Raising a lower bound a few operators at a time: 7 electrons in 6 orbitals of nitrogen difluoride with its F1–N and N–F3 bonds stretched to 3.10 Å

Nitrogen difluoride (F₂N, SMILES F[N]F, with its heavy atoms numbered from the left), with its F1–N and N–F3 bonds stretched from 1.33 to 3.10 Å. We keep 7 electrons in 6 delocalized ROHF/6-31G orbitals of the doublet, named by their main parts, and freeze the other 18. Filled in the mean field: 1 = p(F3), 2 = σ(F1–N) − σ(N–F3), 3 = σ(F1–N) + σ(N–F3). Half filled: 4 = p(N). Empty: 5 = σ*(F1–N) − σ*(N–F3), 6 = σ*(F1–N) + σ*(N–F3).

Let a_p and b_p remove an up and a down electron from orbital p, and E_pq = a_p†a_q + b_p†b_q. Then H = Σ h_pq E_pq + ½ Σ (pq|rs) (E_pq E_rs − δ_qr E_ps) is defined by these rounded integrals, with h_pq = h_qp and (pq|rs) = (qp|rs) = (rs|pq). Any others are set to zero. That can drop small repulsion integrals. With that and the rounding, this H is only a model of the active space. Energies are in millihartree.
h11 = −3053, h22 = −2364, h33 = −2365, h44 = −2462, h55 = −2427, h66 = −2429, h14 = 3, h23 = 404, h25 = 327, h26 = 39, h35 = 39, h36 = 328, h56 = 281
(11|11) = 918, (11|22) = 339, (11|33) = 340, (11|44) = 167, (11|55) = 288, (11|66) = 290, (22|22) = 359, (22|33) = 350, (22|44) = 351, (22|55) = 358, (22|66) = 376, (33|33) = 360, (33|44) = 351, (33|55) = 376, (33|66) = 360, (44|44) = 759, (44|55) = 477, (44|66) = 478, (55|55) = 439, (55|66) = 412, (66|66) = 441
(12|12) = 13, (13|13) = 13, (15|15) = 9, (16|16) = 9, (23|23) = 142, (24|24) = 13, (25|25) = 97, (26|26) = 197, (34|34) = 14, (35|35) = 198, (36|36) = 98, (45|45) = 24, (46|46) = 23, (56|56) = 80
(11|14) = −4, (11|23) = −208, (11|25) = −169, (11|26) = 141, (11|35) = 141, (11|36) = −169, (11|56) = −145, (22|26) = −3, (22|35) = 10, (33|26) = 10, (33|35) = −3, (44|14) = 2, (44|26) = −231, (44|35) = −232, (55|26) = −74, (55|35) = −96, (66|26) = −95, (66|35) = −74
(12|13) = −13, (12|15) = −11, (12|16) = 11, (13|15) = 11, (13|16) = −11, (14|26) = −2, (14|35) = −2, (15|16) = −9, (23|25) = 104, (23|36) = 104, (23|56) = 103, (24|46) = −18, (25|36) = 98, (25|56) = 66, (26|35) = 181, (34|45) = −18, (36|56) = 66

E₀ is the lowest energy of this finite-basis H for 7 electrons with total spin 1/2. ⟨H⟩ is linear in the moments γ_pq = ⟨E_pq⟩ and Γ(pq|rs) = ⟨E_pq E_rs⟩ − δ_qr γ_ps, the spin-free one- and two-electron reduced density matrices (RDMs). As H is real, we can take the state to be real, with γ_pq = γ_qp and Γ(pq|rs) = Γ(rs|pq) = Γ(qp|sr). Minimizing ⟨H⟩ over all values of the moments that meet a chosen set of necessary conditions is a semidefinite program, and gives a lower bound (the variational 2-RDM method, or bootstrap).

Our operators are the excitations E_pq, the triplet excitations M_pq = √6 b_p†a_q, the singlet pairs S_pq = b_q a_p + b_p a_q, the triplet pairs T_pq = √6 a_q a_p, the hole pairs S† and T†, and c_p = √2 a_p and c†. The square roots only clear fractions. Averaging a state over all directions of its spin leaves γ and Γ unchanged, so we always do so, for trial states too. Then γ and Γ determine the averages of our operators' products. Normal ordering gives
⟨E_pq†E_rs⟩ = δ_pr γ_qs + Γ(qp|rs)
⟨M_pq†M_rs⟩ = 3δ_pr γ_qs − Γ(qp|rs) − 2Γ(qs|rp)
⟨S_pq†S_rs⟩ = Γ(pr|qs) + Γ(ps|qr)
⟨T_pq†T_rs⟩ = Γ(pr|qs) − Γ(ps|qr)
For holes, add 2δ_pq w_rs + 2δ_rs w_pq − δ_ps w_rq − δ_rq w_ps to each Γ(pq|rs), where w = δ − γ.

The N-representability conditions that we impose are:
- Sum rules, two for the number of electrons and one for the total spin: Σ γ_pp = 7, Σ_r Γ(pq|rr) = 6γ_pq and Σ Γ(pq|qp) = −12.
- Box bounds: 0 ≤ γ_pp ≤ 2, 0 ≤ Γ(pp|qq) ≤ 4, and any other γ is within ±1 and Γ within ±2.
- ⟨A†A⟩ ≥ 0 for each single operator A above.
- The square O†O has ⟨O†O⟩ ≥ 0 for every real combination O of the operators in a chosen basis, so that their moment matrix ⟨A†B⟩ is positive semidefinite. It has a block for each type of operator, and the constant 1 counts as type E. Complete blocks give the P (S, T), Q (S†, T†) and G (E, M) conditions.

This H is small enough to diagonalize, so we do that first. To make a trial state, we take the main kets of the exact lowest state, and optimize and round their amplitudes. This trial state, which we don't normalize, gives an upper bound. In its kets, pq creates the singlet pair a_p†b_q† + a_q†b_p†, pp creates a_p†b_p†, and a lone p creates a_p†.
ψ = 50|11 22 33 4⟩ − 44|11 22 55 4⟩ − 43|11 33 66 4⟩ + 39|11 55 66 4⟩ − 30|11 25 36 4⟩ + 25|11 24 33 6⟩ + 24|11 22 34 5⟩ − 20|11 24 55 6⟩ − 20|11 34 66 5⟩ − 9|11 26 35 4⟩ + 4|11 26 45 3⟩ + 4|11 35 46 2⟩ + 3|11 26 33 4⟩
Its energy is U ≈ −11426.461. The orbitals hold 2.00, 1.10, 1.08, 1.00, 0.92 and 0.90 electrons. By the gap we mean U minus the lower bound, and by a gain or loss a rise or fall of the lower bound. We also solve with complete blocks beforehand, and use that bound and E₀ to judge our progress and decide when to stop.

We start with the operators that come nearest to annihilating ψ, those whose ⟨A†A⟩ in ψ is under 0.3 times its average over all states with this number and spin:
Block E: E12, E13, E14, E15, E16
Block M: M11, M12, M13, M14, M15, M16
Block S: S26, S35, S44
Block S†: S11†, S12†, S13†, S14†, S15†, S16†, S26†, S35†, S44†
Block T†: T12†, T13†, T14†, T15†, T16†
Block c†: c1†
The bound is then −21537.

At each step we look for single operators or small groups that would rule out the current minimizer, and shortlist them, mainly by cheap estimates that use ψ. We try each candidate by solving again, and keep the one that raises the bound most per operator. Those that we show or work through are picked afterwards: the winner, and a sample that favours large gains and violations. Choices are made before rounding, and ties or very near ties are broken arbitrarily. Gains, losses and computed bounds follow from the rounded gaps, so a very small gain or loss shows as zero. Moments, matrix entries, weights and other diagnostics are each rounded from unrounded values, so they can disagree in the last digits, or show as zero when small. Numbers are computed in floating point unless they are called proved. Proved bounds are rounded outwards, and the windows between them come from the printed numbers. By the minimizer we mean the optimal moments, taken near their analytic centre if they aren't unique.

The dual solution is a certificate: it writes ⟨H⟩ as the bound plus nonnegative terms, such as weighted squares. A term's slack is its value in ψ, so the slacks add up to the gap and show where the bound, or ψ, falls short. In a tight certificate, an operator's square can therefore have a large weight only if the operator nearly annihilates ψ. A certificate's split into squares isn't unique, so squares that we quote in different places can come from different splits. In tables, O combines the new operators, and perhaps some already in the basis, so that its square has a negative average at the minimizer.

Step 1. The gap is 10111. We try 30 candidates, and show 6.
Terms with most slack, taking at most one from each block: 362(2 + Γ(26|53)) has 728; 362(2 + Γ(26|35)) has 720; 309(2 − Γ(35|44)) has 624.
The off-diagonal moments that lower the minimizer's energy most, relative to ψ, are Γ(35|44) = 2 (−0.02 in ψ; coefficient −464 in ⟨H⟩, counting every term with this moment), Γ(26|44) = 2 (−0.02 in ψ; coefficient −462 in ⟨H⟩), γ23 = −0.97 (0.00 in ψ; coefficient 808 in ⟨H⟩) and Γ(26|53) = −2 (0.01 in ψ; coefficient 362 in ⟨H⟩).
add | O | ⟨O†O⟩ | in ψ | gain
E21 | E21 − 0.7 E13 − 0.7 E15 | −3.5 | 0.90 | 83
M51 | M51 − 0.9 M15 | −10 | 3.3 | 87
M61 | M61 + 0.9 M15 | −10 | 3.3 | 87
S22, S33 | S44 + 0.9 S22 + 0.9 S33 | −19 | 2.5 | 1580
S22, S33, S55 | S44 + 0.9 S22 + 0.9 S33 + 0.9 S55 | −39 | 1.3 | 2284
S22†, S33† | S11† + S22† + S33† | −24 | 2.3 | 1714
We keep S22† and S33†.

Step 2. The gap is 8397. We try 29 candidates, and show 9.
The minimizer has Γ(15|16) = 2 (0.00 in ψ; coefficient −18 in ⟨H⟩), Γ(11|11) = 0 (2.00 in ψ), γ11 = 1.00, γ55 = 1.25, γ66 = 1.25, Γ(55|66) = 1.75 and Γ(56|65) = −1.25. For O = S11† − S56†,
⟨O†O⟩ = [4 − 4γ11 + 2Γ(11|11)] + [2 − γ55 − γ66 + Γ(55|66) + Γ(56|65)] − 4Γ(15|16) = 0.00 + 0.00 − 8.00 = −8.00, against 0.76 in ψ.
Adding S56† would constrain Γ(15|16), whose box-bound term has slack 36. It gains 36.
Other candidates:
add | O | ⟨O†O⟩ | in ψ | gain
E35 | E14 − E35 | −4.0 | 0.66 | 8
E62 | E14 − E62 | −4.0 | 0.83 | 8
M51 | M51 + 0.9 M16 | −10 | 3.3 | 90
M61 | M61 − 0.9 M16 | −10 | 3.3 | 90
S25, S36, S56 | S25 + S36 + S56 | −22 | 1.3 | 1067
S55† | S11† + S55† | −8.0 | 1.5 | 815
S55†, S66† | S11† + S55† + S66† | −24 | 3.1 | 1845
S66† | S11† + S66† | −8.0 | 1.5 | 809
We keep S55† and S66†. To see why S22† and S66† go together, note that S22†|11 33 66 4⟩ = S66†|11 22 33 4⟩. These kets have amplitudes −43 and 50 in ψ, so they cancel in S22† + 0.86 S66†. Its square averages to 0.001 in ψ, against 1.2 for S22† alone. The new certificate has S66† in the square of S66† + 0.67 S22† + 0.45 S35† + 0.34 S33† + …, with weight 73, and its cross terms with S66† supply all of the coefficient 98 of Γ(36|36) in ⟨H⟩.

Step 3. The gap is 6552. We try 34 candidates, and show 12.
Slack in each block or other part of the certificate, leaving out any that rounds to zero: box bounds 5858, single operators 651, S† 43.
Terms with most slack: 362(2 + Γ(26|53)) has 728; 362(2 + Γ(26|35)) has 720.
(a) The minimizer has Γ(12|13) = 2 (0.00 in ψ; coefficient −26 in ⟨H⟩), γ11 = 1.25, γ22 = 1.15, Γ(12|21) = −0.32 and Γ(13|31) = −0.35. For O = E12 − E31,
⟨O†O⟩ = [γ22 + Γ(12|21)] + [γ11 + Γ(13|31)] − 2Γ(12|13) = 0.83 + 0.90 − 4.00 = −2.27, against 0.92 in ψ.
Adding E31 would constrain Γ(12|13) and Γ(13|16), whose box-bound terms have slack 52 + 44 = 96. It gains 65.
(b) The minimizer has Γ(26|53) = −2 (0.01 in ψ; coefficient 362 in ⟨H⟩) and Γ(26|33) = −2 (−0.02 in ψ; coefficient 20 in ⟨H⟩). For A = S23, B = S25 and C = S36,
⟨A†A⟩ = Γ(22|33) + Γ(23|32) = 0.33
⟨A†B⟩ = Γ(22|35) + Γ(23|52) = −4, ⟨B†B⟩ = Γ(22|55) + Γ(25|52) = 0.25
⟨A†C⟩ = Γ(23|36) + Γ(26|33) = −4, ⟨B†C⟩ = Γ(23|56) + Γ(26|53) = −4, ⟨C†C⟩ = Γ(33|66) + Γ(36|63) = 0.25
So O = A + B + C has ⟨O†O⟩ = −23, against 0.3 in ψ.
Adding S23, S25 and S36 would constrain Γ(26|53), Γ(23|52), Γ(23|36), Γ(26|33) and 2 more, whose box-bound terms have slack 728 + 389 + 386 + 332 + 610 = 2445. They gain 2278, though none of them helps alone.
(c) The minimizer has Γ(15|16) = 2 (0.00 in ψ; coefficient −18 in ⟨H⟩), γ55 = 1.09, Γ(11|55) = 1.34, Γ(11|66) = 1.31, Γ(15|51) = −0.12 and Γ(16|61) = −0.11. For O = M15 + M61,
⟨O†O⟩ = [3γ55 − 2Γ(11|55) − Γ(15|51)] + [3γ11 − 2Γ(11|66) − Γ(16|61)] − 6Γ(15|16) = 0.71 + 1.24 − 12.00 = −10.05, against 3.3 in ψ.
Adding M61 would constrain Γ(13|16) and Γ(15|16), whose box-bound terms have slack 44 + 36 = 80. It gains 65. The new minimizer satisfies this square mainly by moving Γ(15|16) from 2 to 0.20.
Gains from other candidates: E32, E52 and E56 → 823; M21 → 73; M31 → 73; M35, M62 and M66 → 801; M44 → 2; M51 → 65; S23, S36 and S56 → 1644; S23† and S56† → 872; S56† → 36.
We keep S23, S25 and S36.

Step 4. The gap is 4274. We try 29 candidates, and show 11.
(a) The minimizer has Γ(25|36) = −2 (−0.65 in ψ; coefficient 196 in ⟨H⟩), Γ(26|35) = −2 (−0.01 in ψ; coefficient 362 in ⟨H⟩), Γ(33|55) = 2.00 (0.33 in ψ), γ22 = 1.50, γ55 = 1.00, Γ(22|66) = 2.00, Γ(26|62) = −1.00 and Γ(35|53) = −1.00. For O = M35 − 0.9 M62,
⟨O†O⟩ = [3γ55 − 2Γ(33|55) − Γ(35|53)] + 0.81[3γ22 − 2Γ(22|66) − Γ(26|62)] + 1.8[2Γ(25|36) + Γ(26|35)] = 0.00 + 1.22 − 10.80 = −9.58, against 2.3 in ψ.
Adding M35 and M62 would constrain Γ(26|35), Γ(25|36), Γ(11|26), Γ(11|35) and 2 more, whose box-bound terms have slack 720 + 265 + 47 + 45 + 16 = 1093. They gain 424, and separately they gain 1 and 0.
(b) The minimizer has Γ(14|35) = 2 (0.00 in ψ; coefficient −4 in ⟨H⟩), γ33 = 1.50, γ44 = 1.00 and Γ(14|41) = −1.00. For O = E14 − 0.9 E53,
⟨O†O⟩ = [γ44 + Γ(14|41)] + 0.81[γ33 + Γ(35|53)] − 1.8Γ(14|35) = 0.00 + 0.41 − 3.60 = −3.19, against 0.67 in ψ.
Adding E53 would constrain Γ(14|35), whose box-bound term has slack 8. It gains 8.
(c) The minimizer has Γ(25|56) = −2 (0.16 in ψ; coefficient 132 in ⟨H⟩) and Γ(26|35) = −2 (−0.01 in ψ; coefficient 362 in ⟨H⟩). For A = S56, B = S23 and C = S25,
⟨A†A⟩ = Γ(55|66) + Γ(56|65) = 0.00
⟨A†B⟩ = Γ(25|36) + Γ(26|35) = −4, ⟨B†B⟩ = Γ(22|33) + Γ(23|32) = 1.00
⟨A†C⟩ = Γ(25|56) + Γ(26|55) = −4, ⟨B†C⟩ = Γ(22|35) + Γ(23|52) = −0.50, ⟨C†C⟩ = Γ(22|55) + Γ(25|52) = 0.50
So O = A + 0.7B + 0.7C has ⟨O†O⟩ = −11, against 0.4 in ψ.
Adding S56 would constrain Γ(26|35), Γ(25|56), Γ(36|65), Γ(25|36) and 2 more, whose box-bound terms have slack 720 + 286 + 283 + 265 + 159 = 1713. It gains 1211.
Gains from other candidates: E26 → 8; E36, E52 and E56 → 582; M51 → 62; S11 → 140; S11 and S56 → 1387; S14 → 2; S23† and S56† → 853; S36† → 45.
We keep S56. Note that S56|11 25 36 4⟩ = S23|11 22 33 4⟩ and S56|11 26 35 4⟩ = S23|11 22 33 4⟩. In ψ, |11 25 36 4⟩, |11 26 35 4⟩ and |11 22 33 4⟩ have amplitudes −30, −9 and 50, so they cancel in S56 + 0.78 S23. Its square averages to 0.0075 in ψ, against 0.58 for S56 alone. The new certificate has S56 in the square of S23 + 0.75 S56 + 0.67 S25 + 0.67 S36, with weight 130, and its cross terms with S56 supply all of the coefficient 196 of Γ(25|36) in ⟨H⟩.

Step 5. The gap is 3063. We try 31 candidates, and show 11.
Slack by part: box bounds 2559, single operators 472, S 1, S† 31.
Terms with most slack: 253(2 − Γ(35|44)) has 511; 250(2 − Γ(26|44)) has 505.
(a) The minimizer has Γ(14|26) = 2 (0.00 in ψ; coefficient −4 in ⟨H⟩), γ22 = 1.24, γ44 = 1.00, Γ(14|41) = −1.00 and Γ(26|62) = −1.24. For O = E14 − E62,
⟨O†O⟩ = [γ44 + Γ(14|41)] + [γ22 + Γ(26|62)] − 2Γ(14|26) = 0.00 + 0.00 − 4.00 = −4.00, against 0.83 in ψ.
Adding E62 would constrain Γ(14|26), whose box-bound term has slack 8. It gains 8.
(b) The minimizer has Γ(15|16) = 2 (0.00 in ψ; coefficient −18 in ⟨H⟩), γ11 = 1.00, γ66 = 1.24, Γ(11|55) = 1.22, Γ(11|66) = 1.21, Γ(15|51) = 0.11 and Γ(16|61) = 0.12. For O = M51 + 0.9 M16,
⟨O†O⟩ = [3γ11 − 2Γ(11|55) − Γ(15|51)] + 0.81[3γ66 − 2Γ(11|66) − Γ(16|61)] − 5.4Γ(15|16) = 0.45 + 0.96 − 10.80 = −9.39, against 3.3 in ψ.
Adding M51 would constrain Γ(12|15) and Γ(15|16), whose box-bound terms have slack 44 + 36 = 80. It gains 64.
(c) The minimizer has γ35 = 0.78 (−0.02 in ψ; coefficient 78 in ⟨H⟩) and γ26 = 0.77 (−0.02 in ψ; coefficient 78 in ⟨H⟩). For A = T23†, B = T25† and C = T36†,
⟨A†A⟩ = 6 − 3γ22 − 3γ33 + Γ(22|33) − Γ(23|32) = 0
⟨A†B⟩ = −3γ35 + Γ(22|35) − Γ(23|52) = −6.25, ⟨B†B⟩ = 6 − 3γ22 − 3γ55 + Γ(22|55) − Γ(25|52) = 0
⟨A†C⟩ = 3γ26 + Γ(23|36) − Γ(26|33) = 6.23, ⟨B†C⟩ = Γ(23|56) − Γ(26|53) = 3.53, ⟨C†C⟩ = 6 − 3γ33 − 3γ66 + Γ(33|66) − Γ(36|63) = 0
So O = A + 0.9B − 0.9C has ⟨O†O⟩ = −28, against 4.8 in ψ.
Adding T23†, T25† and T36† would constrain Γ(26|53), Γ(26|33) and Γ(22|35), whose box-bound terms have slack 314 + 47 + 45 = 406. They gain 798, though none of them helps alone.
Gains from other candidates: E51 → 47; M43 → 1; M44, M53 and M62 → 186; S11 → 176; S14 → 2; S56† → 36; T23, T25 and T36 → 386; T23† and T36† → 265.
We keep T23†, T25† and T36†.

Step 6. The gap is 2265. We try 30 candidates, and show 10.
Slack by part: box bounds 1612, single operators 425, S 2, S† 12, T† 214.
Terms with most slack: 184(2 − Γ(35|44)) has 372; 182(2 − Γ(26|44)) has 368; 166(2 + Γ(26|35)) has 330.
(a) The minimizer has Γ(15|16) = 2 (0.00 in ψ; coefficient −18 in ⟨H⟩), γ11 = 1.00, γ66 = 1.20, Γ(11|55) = 1.31, Γ(11|66) = 1.07, Γ(15|51) = −0.61 and Γ(16|61) = −0.49. For O = M51 + 0.9 M16,
⟨O†O⟩ = [3γ11 − 2Γ(11|55) − Γ(15|51)] + 0.81[3γ66 − 2Γ(11|66) − Γ(16|61)] − 5.4Γ(15|16) = 0.99 + 1.58 − 10.80 = −8.23, against 3.3 in ψ.
Adding M51 would constrain Γ(12|15) and Γ(15|16), whose box-bound terms have slack 44 + 36 = 80. It gains 59.
(b) The minimizer has Γ(25|36) = 1.5 (−0.65 in ψ; coefficient 196 in ⟨H⟩) and Γ(34|45) = 2 (0.57 in ψ; coefficient −36 in ⟨H⟩). For A = M44, B = M26 and C = M53,
⟨A†A⟩ = 3γ44 − 3Γ(44|44) = 3.00
⟨A†B⟩ = −2Γ(24|46) − Γ(26|44) = −6, ⟨B†B⟩ = 3γ66 − 2Γ(22|66) − Γ(26|62) = 1.46
⟨A†C⟩ = −2Γ(34|45) − Γ(35|44) = −6, ⟨B†C⟩ = −2Γ(25|36) − Γ(26|35) = −1, ⟨C†C⟩ = 3γ33 − 2Γ(33|55) − Γ(35|53) = 1.30
So O = A + 0.8B + 0.8C has ⟨O†O⟩ = −16, against 4.4 in ψ.
Adding M26, M44 and M53 would constrain Γ(35|44), Γ(26|44), Γ(26|35), Γ(34|45) and 3 more, whose box-bound terms have slack 372 + 368 + 330 + 52 + 67 = 1189. They gain 179, and separately they gain 0, 2 and 0.
(c) The minimizer has Γ(11|14) = −0.99 (0.00 in ψ; coefficient −8 in ⟨H⟩), Γ(11|11) = 0, Γ(11|44) = 2.00 and Γ(14|41) = −1.00. For O = M41 − 0.6 M11,
⟨O†O⟩ = [3γ11 − 2Γ(11|44) − Γ(14|41)] + 0.36[3γ11 − 3Γ(11|11)] + 3.6Γ(11|14) = 0.00 + 1.08 − 3.56 = −2.48, against 3.0 in ψ.
Adding M41 gains 2.
Gains from other candidates: the constant → 2; E21 → 65; E62 → 8; M31 → 68; S11 → 176; S23† → 52; T56† → 487.
We keep T56†.

Step 7. The gap is 1778. We try 30 candidates, and show 10.
(a) The minimizer has Γ(12|13) = 2 (0.00 in ψ; coefficient −26 in ⟨H⟩), Γ(15|16) = 2 (0.00 in ψ; coefficient −18 in ⟨H⟩), Γ(11|11) = 0 (2.00 in ψ), Γ(22|33) = 1.37, Γ(23|32) = −0.79, Γ(25|36) = −0.61, Γ(26|35) = 0.12, Γ(55|66) = 1.46 and Γ(56|65) = −1.03. For O = S11 − 0.7 S23 − 0.7 S56,
⟨O†O⟩ = 2Γ(11|11) + 0.49[Γ(22|33) + Γ(23|32)] + 0.49[Γ(55|66) + Γ(56|65)] − 2.8Γ(12|13) − 2.8Γ(15|16) + 0.98[Γ(25|36) + Γ(26|35)] = 0.00 + 0.28 + 0.21 − 5.60 − 5.60 − 0.48 = −11.19, against 4.0 in ψ.
Adding S11 would constrain Γ(12|13), Γ(12|15), Γ(13|16) and Γ(15|16), whose box-bound terms have slack 52 + 44 + 44 + 36 = 176. It gains 176.
(b) The minimizer has Γ(12|15) = 2 (0.00 in ψ; coefficient −22 in ⟨H⟩), γ11 = 1.00, γ55 = 1.30, Γ(11|22) = 1.07, Γ(11|55) = 1.27, Γ(12|21) = −0.33 and Γ(15|51) = −0.27. For O = M15 + M21,
⟨O†O⟩ = [3γ55 − 2Γ(11|55) − Γ(15|51)] + [3γ11 − 2Γ(11|22) − Γ(12|21)] − 6Γ(12|15) = 1.63 + 1.19 − 12.00 = −9.18, against 2.7 in ψ.
Adding M21 would constrain Γ(12|13) and Γ(12|15), whose box-bound terms have slack 52 + 44 = 96. It gains 70.
Gains from other candidates: the constant → 1; E11 → 1; E21 → 63; E53 → 7; M42 → 0; M51 → 59; S23† → 52; S25† → 43.
We keep S11, which takes a singlet pair from p(F3).

Step 8. The gap is 1602. We try 29 candidates, and show 10.
Slack by part: box bounds 627, single operators 77, S 513, S† 12, T† 373.
(a) The minimizer has Γ(26|44) = 2 (−0.02 in ψ; coefficient −462 in ⟨H⟩) and Γ(24|46) = 2 (0.58 in ψ; coefficient −36 in ⟨H⟩). For A = S24† and B = S46†,
⟨A†A⟩ = 2 − γ22 − γ44 + Γ(22|44) + Γ(24|42) = 0
⟨A†B⟩ = −γ26 + Γ(24|46) + Γ(26|44) = 4.77, ⟨B†B⟩ = 2 − γ44 − γ66 + Γ(44|66) + Γ(46|64) = 0
So O = A − B has ⟨O†O⟩ = −10, against 0.1 in ψ.
Adding S24† and S46† gains 163, though neither helps alone.
(b) The minimizer has Γ(14|26) = 2 (0.00 in ψ; coefficient −4 in ⟨H⟩), γ22 = 1.36, γ44 = 1, Γ(14|41) = −1 and Γ(26|62) = −0.46. For O = E14 − 0.8 E62,
⟨O†O⟩ = [γ44 + Γ(14|41)] + 0.64[γ22 + Γ(26|62)] − 1.6Γ(14|26) = 0.00 + 0.58 − 3.20 = −2.62, against 0.53 in ψ.
Adding E62 gains 7.
(c) The minimizer has γ66 = 1.13, Γ(11|66) = 0.89, Γ(16|24) = 0, Γ(16|61) = −0.09, Γ(22|44) = 1.36 and Γ(24|42) = −1. For O = M16 + 0.9 M42,
⟨O†O⟩ = [3γ66 − 2Γ(11|66) − Γ(16|61)] + 0.81[3γ22 − 2Γ(22|44) − Γ(24|42)] − 1.8[2Γ(14|26) + Γ(16|24)] = 1.70 + 1.91 − 7.20 = −3.59, against 1.1 in ψ.
Adding M42 gains 0. The new minimizer satisfies this square mainly by moving Γ(16|24) from 0 to −2.
Gains from other candidates: E11 → 1; E26 → 7; E35 → 7; E53 → 7; M26, M44 and M53 → 133; S14 → 2; S34 and S45 → 127.
We keep S24† and S46†. Note that S46†|11 22 33 4⟩ = 0.5 S24†|11 24 33 6⟩. These kets have amplitudes 50 and 25 in ψ, so they cancel in S46† − S24†. Its square averages to 0.063 in ψ, against 0.54 for S46† alone. The new certificate has S24† in the square of S46† − 0.75 S24†, with weight 24, and its cross terms with S24† supply all of the coefficient −36 of Γ(24|46) in ⟨H⟩.

Step 9. The gap is 1439. We try 31 candidates, and show 12.
(a) The minimizer has Γ(12|64) = −2 (0.00 in ψ; coefficient 0 in ⟨H⟩) and Γ(14|62) = 2 (0.00 in ψ; coefficient −4 in ⟨H⟩). For A = T16† and B = T24†,
⟨A†A⟩ = 6 − 3γ11 − 3γ66 + Γ(11|66) − Γ(16|61) = 1.52
⟨A†B⟩ = Γ(12|64) − Γ(14|62) = −4, ⟨B†B⟩ = 6 − 3γ22 − 3γ44 + Γ(22|44) − Γ(24|42) = 1.48
So O = A + B has ⟨O†O⟩ = −5.0, against 1.1 in ψ.
Adding T24† gains 5.
(b) The minimizer has γ14 = −1 (0.00 in ψ; coefficient 6 in ⟨H⟩), Γ(11|14) = −1.00 (0.00 in ψ; coefficient −8 in ⟨H⟩), Γ(11|11) = 0.00 (2.00 in ψ), γ11 = 1, γ44 = 1.00 and Γ(14|41) = −1.00. For O = E14 + 0.8 E11,
⟨O†O⟩ = [γ44 + Γ(14|41)] + 0.64[γ11 + Γ(11|11)] + 1.6[γ14 + Γ(11|14)] = 0.00 + 0.64 − 3.20 = −2.56, against 2.6 in ψ.
Adding E11 gains 2.
(c) The minimizer has Γ(35|44) = 2 (−0.02 in ψ; coefficient −464 in ⟨H⟩) and Γ(34|45) = 2 (0.57 in ψ; coefficient −36 in ⟨H⟩). For A = S34† and B = S45†,
⟨A†A⟩ = 2 − γ33 − γ44 + Γ(33|44) + Γ(34|43) = 0
⟨A†B⟩ = −γ35 + Γ(34|45) + Γ(35|44) = 4.90, ⟨B†B⟩ = 2 − γ44 − γ55 + Γ(44|55) + Γ(45|54) = 0
So O = A − B has ⟨O†O⟩ = −10, against 0.1 in ψ.
Adding S34† and S45† gains 177, though neither helps alone.
Gains from other candidates: E42 → 5; E53 → 8; E62 → 7; M33, M44 and M53 → 84; S34 and S45 → 128; T13 and T15 → 26; T34† → 0; T45† → 0; T46† → 7.
We keep S34† and S45†. Note that S45†|11 22 33 4⟩ = 0.5 S34†|11 22 34 5⟩. These kets have amplitudes 50 and 24 in ψ, so they cancel in S45† − S34†. Its square averages to 0.071 in ψ, against 0.52 for S45† alone. The new certificate has S34† in the square of S45† − 0.81 S34†, with weight 27, and its cross terms with S34† supply 43 of the coefficient 78 of γ35 in ⟨H⟩.

Step 10. The gap is 1262. We try 30 candidates, and show 5.
Terms with most slack: the square of S11 + 0.21 S44 − 0.05 S23 − 0.04 S25 + … with weight 140 has 559; the square of T23† − 0.75 T36† + 0.75 T25† − 0.57 T56† with weight 72 has 349.
Off the diagonal, the energy is lowered most by Γ(35|44) = 2 (−0.02 in ψ; coefficient −464 in ⟨H⟩), Γ(26|44) = 2 (−0.02 in ψ; coefficient −462 in ⟨H⟩) and γ23 = −1 (0.00 in ψ; coefficient 808 in ⟨H⟩).
Gains from some candidates: E25 and E65 → 12; E53 → 7; S33 → 2; T24† and T46† → 93; T46† → 7.
A larger group can help where its members can't. So when progress is slow, we may also add many of a block's operators at once, and repeatedly drop those that the certificate needs least. Of the groups along the way that are small enough for one step (never over 14) and keep over 15% of the gain that the pruning starts with, we take the one that gains most per operator. Blocks that are hardly violated or lack fewer than four operators are left out. A dash means that the operators added gain too little to be worth pruning, or that pruning left no such group.
block | lowest eigenvalue if complete | missing operators | gain from all | group left by pruning | its gain | per operator
E | −9.2 | 32 | 1208 | 1, E11, E22, E26, E33, E35, E53, E55, E62, E66 | 761 | 76
M | −6.7 | 30 | 228 | M21, M31, M51, M61 | 71 | 18
S | −2.7 | 13 | 97 | – | – | –
S† | −2.2 | 4 | 67 | – | – | –
T | −6.4 | 15 | 190 | T24, T34, T45, T46 | 141 | 35
T† | −6.9 | 6 | 250 | T24†, T34†, T45†, T46† | 230 | 58
c | −0.52 | 6 | 1 | – | – | –
c† | −0.66 | 5 | 4 | – | – | –
We keep the constant, E11, E22, E26, E33, E35, E53, E55, E62 and E66.

If a square averages to −v at the minimizer, forcing it up to zero should raise the bound by about kv²/2, where k is its stiffness. A new operator often gains more than that, since it allows other squares too. One extra solve gives the stiffness of every square: 1/k = gᵀ(∇²Φ)⁻¹g, where g is the gradient of that average with respect to the independent moments, and Φ = −μ Σ log det is the interior-point solver's barrier, summed over the blocks and scalar inequalities, at the central path's point with μ = gap/200. These estimates can be a poor guide, so we leave them out at steps where box bounds account for much of the gap.

Step 11. The gap is 501. We try 30 candidates, and show 11.
Terms with most slack: the square of E11 − 0.48 E22 − 0.48 E26 + 1.8 + … with weight 58 has 322; the square of S11 − 0.25 S23 − 0.21 S25 − 0.21 S36 + … with weight 26 has 105.
(a) The minimizer has γ35 = 0.53 (−0.02 in ψ; coefficient 78 in ⟨H⟩) and γ26 = 0.51 (−0.02 in ψ; coefficient 78 in ⟨H⟩). For A = S23†, B = S25†, C = S36† and D = S56†,
⟨A†A⟩ = 2 − γ22 − γ33 + Γ(22|33) + Γ(23|32) = 0
⟨A†B⟩ = −γ35 + Γ(22|35) + Γ(23|52) = −0.80, ⟨B†B⟩ = 2 − γ22 − γ55 + Γ(22|55) + Γ(25|52) = 0
⟨A†C⟩ = −γ26 + Γ(23|36) + Γ(26|33) = −0.74, ⟨B†C⟩ = Γ(23|56) + Γ(26|53) = −0.36, ⟨C†C⟩ = 2 − γ33 − γ66 + Γ(33|66) + Γ(36|63) = 0
⟨A†D⟩ = Γ(25|36) + Γ(26|35) = −0.62, ⟨B†D⟩ = −γ26 + Γ(25|56) + Γ(26|55) = −0.32, ⟨C†D⟩ = −γ35 + Γ(35|66) + Γ(36|65) = −0.36, ⟨D†D⟩ = 2 − γ55 − γ66 + Γ(55|66) + Γ(56|65) = 0.30
So O = A + 0.8B + 0.8C + 0.6D has ⟨O†O⟩ = −4.2, against less than 0.01 in ψ.
Adding S23†, S25†, S36† and S56† would give the enlarged matrix the lowest eigenvalue −2.4, whose eigenvector's square has stiffness 10, which suggests a gain of 29. They gain 425.
(b) The minimizer has Γ(12|42) = −0.68 (0.00 in ψ; coefficient 0 in ⟨H⟩). For A = M24 and B = M12,
⟨A†A⟩ = 3γ44 − 2Γ(22|44) − Γ(24|42) = 0
⟨A†B⟩ = −3Γ(12|42) = 2.05, ⟨B†B⟩ = 3γ22 − 2Γ(11|22) − Γ(12|21) = 2.19
So O = A − 0.6B has ⟨O†O⟩ = −1.7, against 1.1 in ψ.
Adding M24 would give eigenvalue −1.4 and stiffness 1.9, so we expect 2. It gains 0. The new minimizer satisfies this square mainly by moving Γ(12|42) from −0.68 to 0.00.
(c) The minimizer has Γ(23|65) = −2 (0.00 in ψ; coefficient 206 in ⟨H⟩) and Γ(25|63) = 1.99 (0.00 in ψ; coefficient 196 in ⟨H⟩). For A = T26† and B = T35†,
⟨A†A⟩ = 6 − 3γ22 − 3γ66 + Γ(22|66) − Γ(26|62) = 0
⟨A†B⟩ = Γ(23|65) − Γ(25|63) = −3.99, ⟨B†B⟩ = 6 − 3γ33 − 3γ55 + Γ(33|55) − Γ(35|53) = 0
So O = A + B has ⟨O†O⟩ = −8.0, against 1.2 in ψ.
Adding T26† and T35† would give eigenvalue −5.0 and stiffness 1.0, so we expect 13. They gain 19, though neither helps alone.
Gains from other candidates: E36 → 2; E45 → 0; E63 → 2; M62 → 0; S23†, S25† and S36† → 135; T26 and T35 → 11; T35† → 0; T46† → 0.
We keep S23†, S25†, S36† and S56†. Note that S23†|11 25 36 4⟩ = S56†|11 22 33 4⟩ and S23†|11 26 35 4⟩ = S56†|11 22 33 4⟩. In ψ, |11 25 36 4⟩, |11 26 35 4⟩ and |11 22 33 4⟩ have amplitudes −30, −9 and 50, so they cancel in S23† + 0.78 S56†. Its square averages to 0.0075 in ψ, against 0.58 for S23† alone. The new certificate has S56† in the square of S23† + 0.7 S25† + 0.69 S36† + 0.65 S56† + …, with weight 140, and its cross terms with S56† supply 183 of the coefficient 196 of Γ(25|36) in ⟨H⟩.

Step 12. The gap is 76.2. We try 30 candidates, and show 7.
Terms with most slack: 10(2 + Γ(23|65)) has 20; the square of E11 + 0.62 E22 + 0.62 E33 − 3.74 + … with weight 175 has 12; the square of S35† + 0.98 S26† + 0.64 S55† + 0.63 S66† + … with weight 21 has 11.
add | O | ⟨O†O⟩ | in ψ | gain
E63 | E26 − E63 − 0.8 E35 − 0.6 E66 | −1.0 | 2.2 | 0.3
E65 | E65 − 0.7 E55 + 0.6 E66 | −1.0 | 1.2 | 2.7
M25, M36, M52 | M25 − 0.9 M36 + 0.5 M52 | −3.8 | 1.7 | 17.9
M43 | M13 − 0.9 M15 − 0.9 M43 − 0.7 M16 | −1.3 | 1.1 | 0.1
S55 | S56 − 0.8 S55 | −1.3 | 1.3 | 1.0
T26, T35 | T26 + T35 | −5.9 | 1.2 | 14.1
T26†, T35† | T26† + T35† | −7.7 | 1.2 | 19.0
We keep T26† and T35†.

Step 13. The gap is 57.2. We try 31 candidates, and show 10.
(a) The minimizer has Γ(55|56) = 0.80 (0.00 in ψ; coefficient 0 in ⟨H⟩), Γ(56|56) = −1.00 (0.00 in ψ; coefficient 80 in ⟨H⟩), γ55 = 0.77, γ56 = 0.25, γ66 = 0.76, Γ(55|55) = 0.54 and Γ(56|65) = −0.52. For O = E56 + 0.9 E65 − 0.7 E55,
⟨O†O⟩ = [γ66 + Γ(56|65)] + 0.81[γ55 + Γ(56|65)] + 0.49[γ55 + Γ(55|55)] + 1.8Γ(56|56) − 1.4[γ56 + Γ(55|56)] − 1.26Γ(55|56) = 0.24 + 0.20 + 0.64 − 1.80 − 1.47 − 1.01 = −3.20, against 1.9 in ψ.
Adding E56 and E65 would give eigenvalue −2.0 and stiffness 1.4, so we expect 2.8. They gain 13.1, and separately they gain 3.0 and 3.1.
(b) The minimizer has Γ(55|66) = 0.68. For O = S56 − 0.8 S55,
⟨O†O⟩ = [Γ(55|66) + Γ(56|65)] + 1.28Γ(55|55) − 3.2Γ(55|56) = 0.16 + 0.69 − 2.56 = −1.71, against 1.3 in ψ.
Adding S55 would give eigenvalue −1.9 and stiffness 0.9, so we expect 1.6. It gains 1.3.
Gains from other candidates: E25 → 1.3; E41 → 3.6; E52 → 1.1; E56 → 3.0; E65 → 3.1; S14 → 1.6; T24† and T45† → 1.5; T46† → 0.7.
We keep E56 and E65.

Step 14. The gap is 44.1. We try 30 candidates, and show 8.
(a) The minimizer has Γ(56|56) = −0.79 (0.00 in ψ; coefficient 80 in ⟨H⟩), γ33 = 1.43, γ55 = 0.75, γ66 = 0.73, Γ(23|32) = −0.63, Γ(23|56) = −0.68, Γ(23|65) = −0.22 and Γ(56|65) = 0.11. For O = E65 + 0.8 E23 + 0.8 E56,
⟨O†O⟩ = [γ55 + Γ(56|65)] + 0.64[γ33 + Γ(23|32)] + 0.64[γ66 + Γ(56|65)] + 1.6Γ(23|56) + 1.6Γ(56|56) + 1.28Γ(23|65) = 0.86 + 0.51 + 0.54 − 1.09 − 1.26 − 0.28 = −0.72, against 0.44 in ψ.
Adding E23 would give eigenvalue −0.41 and stiffness 31, so we expect 2.6. It gains 3.7.
(b) The minimizer has γ14 = −0.57 (0.00 in ψ; coefficient 6 in ⟨H⟩) and Γ(11|66) = 1.04 (1.80 in ψ). For A = T16† and B = T46†,
⟨A†A⟩ = 6 − 3γ11 − 3γ66 + Γ(11|66) − Γ(16|61) = 0.56
⟨A†B⟩ = −3γ14 + Γ(14|66) − Γ(16|64) = 1.98, ⟨B†B⟩ = 6 − 3γ44 − 3γ66 + Γ(44|66) − Γ(46|64) = 2.35
So O = A − 0.6B has ⟨O†O⟩ = −1.0, against 0.60 in ψ.
Adding T46† would give eigenvalue −1.0 and stiffness 0.90, so we expect 0.5. It gains 0.7.
Gains from other candidates: E23 and E32 → 5.0; E32 → 3.6; M25, M56 and M65 → 1.0; S14 → 1.1; S66 → 0.4; T45† → 0.6.
We keep E23, which moves an electron from σ(F1–N) + σ(N–F3) to σ(F1–N) − σ(N–F3).

Step 15. The gap is 40.4. We try 29 candidates, and show 6.
Slack by part: single operators 3.2, E 17.9, S 1.0, S† 10.2, T† 8.1.
add | lowest eigenvector of the enlarged matrix | eigenvalue −v | eigenvector's square in ψ | k | kv²/2 | gain
E25 | 0.7 E25 + 0.4 E56 − 0.3 E11 + 0.3 E65 + … | −0.23 | 0.52 | 3.0 | 0.1 | 2.9
E41 | 0.5 E14 + 0.4 E41 − 0.3 E26 − 0.3 E35 + … | −0.25 | 0.38 | 18 | 0.6 | 2.7
M41 | 0.8 M11 − 0.6 M41 + 0.06 M14 | −0.16 | 1.2 | 2.0 | <0.1 | 0.0
M44 | 0.9 M14 − 0.4 M44 − 0.3 M11 | −0.73 | 0.55 | 1.7 | 0.5 | 0.6
T45† | 0.7 T15† − 0.5 T45† + 0.4 T13† − 0.2 T12† + … | −1.1 | 0.47 | 0.79 | 0.5 | 0.9
T46† | 0.7 T16† − 0.5 T46† + 0.4 T12† − 0.2 T13† + … | −1.1 | 0.48 | 0.78 | 0.5 | 0.9
We keep E25.

Steps 16 to 19, showing only what we keep:
step | gap | add | O | ⟨O†O⟩ | in ψ | gain
16 | 37.5 | E36 | E36 + 0.7 E65 + 0.5 E56 + 0.3 E23 | −0.19 | 1.0 | 5.3
17 | 32.2 | E52 | E36 + 0.6 E52 + 0.3 E65 | −0.33 | 0.20 | 5.9
18 | 26.34 | E32 | E56 + 0.9 E65 + 0.7 E23 + 0.7 E32 | −0.33 | 0.085 | 3.36
19 | 22.98 | E63 | E25 + E36 + 0.7 E63 + 0.5 E52 + 0.2 E33 | −0.27 | 0.38 | 12.00

With 41 operators added, the bound is −11437.44 and the gap is 10.98. We stop here to keep the program small.

To judge what completing one block would gain, we can add up kv²/2 over the negative eigenvectors that it would have at the last minimizer:
block | lowest eigenvalue | Σ kv²/2 | gain
E | −0.36 | 0.25 | 2.22
M | −1.0 | 1.0 | 1.43
S | −0.37 | 0.62 | 3.16
T | −0.053 | <0.01 | 0.00
T† | −0.49 | 0.11 | 0.50
Completing every block, which gives all of P, Q and G, would leave a gap of 6.50. Adding the T1 and T2 conditions as well, ⟨O†O + OO†⟩ ≥ 0 for every cubic O, would leave 3.63.

The sum-of-squares certificate for the conditions that we chose, rounded to rational numbers and verified in exact arithmetic, proves E₀ ≥ −11437.44. These are some of its main squares:
weight | operator | slack
328 | E11 + 0.46 E33 + 0.46 E22 − 3.5 + … | 1.0
92 | S23† + 0.79 S25† + 0.78 S36† + 0.62 S56† + … | 0.6
64 | S35† + 0.98 S26† + 0.53 S22† + 0.52 S33† + … | 0.4
23 | E26 + 0.89 E33 + 0.78 E62 − 2.48 + … | 1.3
14 | E35 + 0.86 E66 + 0.83 E22 − 1.69 + … | 0.8
13 | S44† + 0.69 S33† + 0.69 S55† + 0.68 S22† + … | 0.3
The sum E22 + E66 counts the electrons in σ(F1–N) − σ(N–F3) and orbital 6 together, and that number fluctuates much less than its parts: its variance is 0 in ψ, against 0.66 for E66 alone.

With the trial state, we have proved −11437.44 ≤ E₀ ≤ −11426.46, a window of 10.98. Our earlier diagonalization gave E₀ ≈ −11429.99, so the lower bound is off by 7.45 and the upper by 3.53.